The lowest energy per electron in the attractive Hubbard model on a two-dimensional net with four-rings, 8-rings and four sites per cell

Spin-½ electrons move on an infinite two-dimensional lattice with sites A, B, C and D in each cell. Each cell's bonds, with the far end's cell offset in brackets, are of five types:
  α: A–C
  β: B–C, C–D
  γ: A–A(0,1)
  δ: C–C(1,1)
  ζ: D–B(1,1)
Coordination numbers are 3 for A, 2 for B and D, and 5 for C.

  H = −Σ_bonds t T_ij + Σ_sites U d_i,

with T_ij = Σ_σ (c†_iσ c_jσ + h.c.), n_i = n_i↑ + n_i↓ and d_i = n_i↑ n_i↓. Here t = 1 and U = −2. What is the least x = x_c for which H + xN ≥ 0 at every electron number N? Then −x_c is the infimum of the energy per electron.

Bounds are rounded outwards (lower ones down, upper ones up), and Lanczos's values of Δ up. Percentages come from the printed bounds.

A lower bound on x_c. A pair of energy Δ shows that x_c ≥ −Δ/2. At wave vector k the one-electron levels solve ε⁴ + (2 cos k₂ + 2 cos(k₁ + k₂))ε³ − (4 − 2 cos k₁ − 2 cos(k₁ + 2k₂))ε² − (6 cos k₂)ε + 1 = 0. Apply c†_A↑ c†_A↓ + c†_B↑ c†_B↓ + 4 c†_C↑ c†_C↓ + c†_D↑ c†_D↓, summed over the cells R with phase exp(ik·R) at k = (0, 0), to the empty lattice. Lanczos's recursion from this state has the diagonal elements −2, 0, −51/10219, ≈0.017950, ≈−0.039690 and squared couplings 294/19, 40876/2793, ≈10.599, ≈10.956. Numbers marked ≈ are rounded from exact fractions, which the later steps use. Two vectors give Δ = −1 − √(1 + 294/19) ≤ −5.0587, and further ones −6.1326, −6.4781 and −6.6176.
A larger basis has every configuration, up to translation, that H reaches in a few steps from a pair within one site. With 96 of them, the lowest Δ is about −6.498 at k = (0, 0), −5.805 at (0, π/2), −4.746 at (0, π), −6.472 at (2π/3, −2π/3), −5.381 at (2π/3, 2π/3), −5.400 at (π, 0) and −6.468 at (π, π). At k = (0, 0) the proved bounds are:
steps | configurations | x_c is at least
1 | 16 | 2.5345
2 | 42 | 3.0680
3 | 96 | 3.2487
4 | 192 | 3.3265
6 | 560 | 3.3986
7 | 840 | 3.4212
One electron at k = (0, 0) has energy at most −3.4811, so x_c ≥ 3.4811, which is better.

An upper bound. Spread the terms of one cell of H + xN over equivalent places in a cluster operator h, or in several (I, II, …). The whole is then a positive sum of symmetric copies of these, so if the empty state is lowest in each, it is an exact ground state. The table has the least x for which this was proved, with each type of term's total shared equally and with the shares optimized. In equal sharing, each of several clusters counts once for every symmetric copy that it has per cell. The equivalent sites are B ~ D. Sites are named by position, so B10 is site B of cell (1,0).
row | sites | bonds | equal weights | optimized | excess over 3.4811 | seconds
(a) | A00 B00 C00; C00 D00 B11; C00 D00 C11; A00 C00 A01 | 1α 1β; 1β 1ζ; 1β 1δ; 1α 1γ | 5.907 | 3.866 | 11% | 0.5
(b) | C00 D00 B11; A00 C00 A01; C00 D00 C11 | 1β 1ζ; 1α 1γ; 1β 1δ | 5.150 | 3.866 | 11% | 0.3
(c) | C00 D00 B11 C11; A00 B00 C00 A01 | 2β 1δ 1ζ; 1α 1β 1γ | 6.996 | 3.847 | 11% | 0.2
(d) | C00 D00 B11 C11; A00 A01 C01 A02 | 2β 1δ 1ζ; 1α 2γ | 4.395 | 3.835 | 10% | 0.2
(e) | A00 C00 D00 B11 C11; A00 B00 C00 D00 A01 | 1α 2β 1δ 1ζ; 1α 2β 1γ | 4.373 | 3.795 | 9.0% | 0.4
(f) | A00 C00 D00 B11 C11; A00 A01 C01 A02 A03 | 1α 2β 1δ 1ζ; 1α 3γ | 4.706 | 3.787 | 8.8% | 0.6
(g) | A00 C00 D00 A01 B11 C11 | 1α 2β 1γ 1δ 1ζ | 3.971 | 3.756 | 7.9% | 0.3
(h) | A00 B00 C00 D00 A01 B11 C11 | 1α 3β 1γ 1δ 1ζ | 4.019 | 3.744 | 7.6% | 1
(i) | A00 A01 C01 D01 A02 B12 C12 | 1α 2β 2γ 1δ 1ζ | 4.284 | 3.732 | 7.2% | 0.8

Row (b), with sites numbered from 1 as listed, has bonds β 12, ζ 23 in I, α 12, γ 13 in II and β 12, δ 13 in III. At x = 3.87, take
  h on I = −0.003 T_12 − T_23 − 0.01 d_2 − 0.005 d_3 + 1.013 n_2 + 1.003 n_3 + 0.002 n_1.
  h on II = −T_12 − T_13 − 1.559 d_1 − 0.441 d_3 − 0.044 d_2 + 2.818 n_1 + 1.052 n_3 + 0.639 n_2.
  h on III = −1.997 T_12 − T_13 − 3.985 d_2 − 2.601 d_1 + 0.645 d_3 + 5.724 n_2 + 2.738 n_1 + 0.491 n_3.
With 1, 2, … electrons the lowest levels are all positive: about 0.001, 0.003, 0.01, 0.02, 2.02, 4.02 on I; 0.06, 0.004, 0.80, 1.43, 4.59, 6.97 on II; 0.0009, 0.002, 1.47, 3.03, 8.72, 11.97 on III. So x_c ≤ 3.87. The table's 3.866 has a separate certificate, not shown, with less rounded coefficients.

Row (d) has bonds β 12 34, δ 14, ζ 23 in I and α 23, γ 12 24 in II. At x = 3.84, take
  h on I = −2(T_12 + T_34)/2 − T_14 − T_23 − 4(d_2 + d_3)/2 − 1.716(d_1 + d_4)/2 + 7.68(n_2 + n_3)/2 + 3.149(n_1 + n_4)/2.
  h on II = −T_23 − (T_12 + T_24)/2 − 0.295(d_1 + d_4)/2 − 1.705 d_2 − 0.284 d_3 + 0.937(n_1 + n_4)/2 + 2.903 n_2 + 0.691 n_3.
The levels are all positive: about 0.20, 0.004, 1.87, 3.34, 6.24, 8.27, 12.52, 15.94 on I; 0.07, 0.004, 0.44, 0.79, 1.26, 1.63, 4.70, 6.78 on II. So x_c ≤ 3.84. The table's 3.835 has a separate certificate.

Row (e) has bonds α 12, β 23 45, δ 25, ζ 34 in I and α 13, β 23 34, γ 15 in II. At x = 3.8, take
  h on I = −0.75 T_12 − 1.755 T_23 − 0.09 T_45 − T_25 − T_34 − 0.808 d_1 − 3.483 d_3 − 0.364 d_4 − 1.712 d_2 − 0.387 d_5 + 1.173 n_1 + 6.032 n_3 + 1.114 n_4 + 2.614 n_2 + 1.029 n_5.
  h on II = −0.25 T_13 − 0.155(T_23 + T_34)/2 − T_15 − 0.792 d_1 − 0.4 d_5 − 0.153(d_2 + d_4)/2 + 0.099 d_3 + 1.554 n_1 + 1.073 n_5 + 0.454(n_2 + n_4)/2 + 0.157 n_3.
The levels are all positive: about 0.16, 0.003, 0.91, 1.50, 2.41, 3.10, 5.32, 7.04, 13.15, 17.17 on I; 0.002, 0.005, 0.20, 0.35, 0.55, 0.72, 1.05, 1.41, 3.49, 5.23 on II. So x_c ≤ 3.8. The table's 3.795 has a separate certificate.

Row (g) has bonds α 12, β 23 56, γ 14, δ 26, ζ 35. At x = 3.76, take
  h = −T_12 − 1.681 T_23 − 0.319 T_56 − T_14 − T_26 − T_35 − 1.858 d_1 − 0.142 d_4 − 3.184 d_3 − 0.816 d_5 − 1.536 d_2 − 0.464 d_6 + 2.871 n_1 + 0.889 n_4 + 5.72 n_3 + 1.8 n_5 + 2.609 n_2 + 1.151 n_6.
The levels are all positive: about 0.14, 0.005, 0.50, 0.88, 2.48, 3.51, 5.29, 6.78, 9.84, 12.18, 17.98, 22.08. So x_c ≤ 3.76. The table's 3.756 has a separate certificate.

Row (i) is best, and equal weights reach only 3.971. Result: 3.4811 ≤ x_c ≤ 3.732. So no larger complex can lie more than 0.2509 per electron below the best of the trial states. The upper bound comes from row (i), by a separate certificate that is not shown.